A two-dimensional donor in a magnetic field: moment bounds

In effective atomic units H = ½(p + A)² − 1/r in the continuum plane, with A_φ = ½r and no spin. Enclose E, the lowest level that goes as e^(imφ) with m = −2.

Bounds are rounded outwards (lower ones down, upper ones up). Gaps and percentages come from the printed numbers.

The radial potential is 2/r² − 1/r − 1 + 0.125r². Without the charge, the lowest radial function is g = r² exp(−0.25r²), at 0.5. Write E = 0.5 − b. Then b > 0, and dropping the r² term gives b ≤ 1.58.

The true radial function ψ is positive, so μⱼ = ∫rʲgψ dr are moments of a positive measure. Testing the equation against rʲg gives (b + ½j)μⱼ₊₁ = μⱼ + ½j(j + 4)μⱼ₋₁. From μ₀ = 1,
  μ₁ = 1/b
  μ₂ = (μ₁ + (5/2)μ₀)/(b + 0.5) = (2 + 5b)/[b(1 + 2b)]
  μ₃ = (μ₂ + 6μ₁)/(b + 1) = (8 + 17b)/[b(1 + 2b)(1 + b)]
  μ₄ = (μ₃ + (21/2)μ₂)/(b + 1.5) = (58 + 181b + 105b²)/[b(1 + 2b)(1 + b)(3 + 2b)]
  μ₅ = (μ₄ + 16μ₃)/(b + 2) = (442 + 1253b + 649b²)/[b(1 + 2b)(1 + b)(3 + 2b)(2 + b)]
  μ₆ = (μ₅ + (45/2)μ₄)/(b + 2.5) = (6104 + 21406b + 18893b² + 4725b³)/[b(1 + 2b)(1 + b)(3 + 2b)(2 + b)(5 + 2b)]

So every Hankel determinant of the moments is positive. Each is cleared of positive factors here, and solved within the interval left so far.
  μ₀μ₂ − μ₁²: −1 + 5b² > 0, so b ≥ 0.44721.
  μ₁μ₃ − μ₂²: 4 + 9b − 11b² − 25b³ > 0, so b ≤ 0.60128.
  3×3, from μ₀ to μ₄: 14 + 5b − 266b² − 438b³ + 672b⁴ + 1734b⁵ + 800b⁶ > 0, so b ≥ 0.49040.
  3×3, from μ₁ to μ₅: 496 + 5006b + 15957b² + 8162b³ − 52980b⁴ − 109254b⁵ − 77630b⁶ − 18800b⁷ > 0, so b ≤ 0.49846.
  4×4, from μ₀ to μ₆: 20212 + 252204b + 1047173b² + 843716b³ − 6169972b⁴ − 19360584b⁵ − 14778032b⁶ + 28066520b⁷ + 76045408b⁸ + 78040944b⁹ + 42126972b¹⁰ + 11786400b¹¹ + 1344000b¹² > 0, so b ≥ 0.49401.

To illustrate, take b a little off the final result. At b = 0.491, μ₁ to μ₆ are 2.036660, 4.577861, 11.26614, 29.80094, 84.32727 and 252.3733, and the matrix from μ₀ has pivots 1.00, 0.430, 0.0656 and −32. At b = 0.498, μ₁ to μ₇ are 2.008032, 4.517066, 11.05825, 29.27300, 82.54804, 247.2283 and 778.6362, and the matrix from μ₁ has pivots 2.01, 0.897, 0.0946 and −140. So both are excluded.

Exact root isolation continues this, with abs(b) taken at the last upper bound:
last moment | degree in b | b ≥ | b ≤ | gap/abs(b) | seconds
μ₂ | 2 | 0.4 | 1.6 | 2.4 | <0.001
μ₃ | 3 | 0.44 | 0.61 | 0.34 | 0.001
μ₄ | 6 | 0.49 | 0.61 | 0.24 | 0.002
μ₅ | 7 | 0.4904 | 0.4985 | 0.016 | 0.004
μ₆ | 12 | 0.4940 | 0.4985 | 0.0091 | 0.006
μ₇ | 14 | 0.49401 | 0.49454 | 0.0011 | 0.008
μ₈ | 20 | 0.49428 | 0.49454 | 5.3e-4 | 0.01
μ₉ | 22 | 0.494283 | 0.494321 | 7.7e-5 | 0.02
μ₁₀ | 30 | 0.494304 | 0.494321 | 3.4e-5 | 0.04
μ₁₁ | 33 | 0.4943042 | 0.4943069 | 5.5e-6 | 0.04
μ₁₂ | 42 | 0.4943057 | 0.4943069 | 2.4e-6 | 0.1
μ₁₃ | 45 | 0.49430574 | 0.49430594 | 4.0e-7 | 0.1
So 0.00569406 ≤ E ≤ 0.00569426. First-order theory gives b ≈ √0.5·Γ(5/2)/Γ(3) ≈ 0.4700, which understates the binding by 4.9%.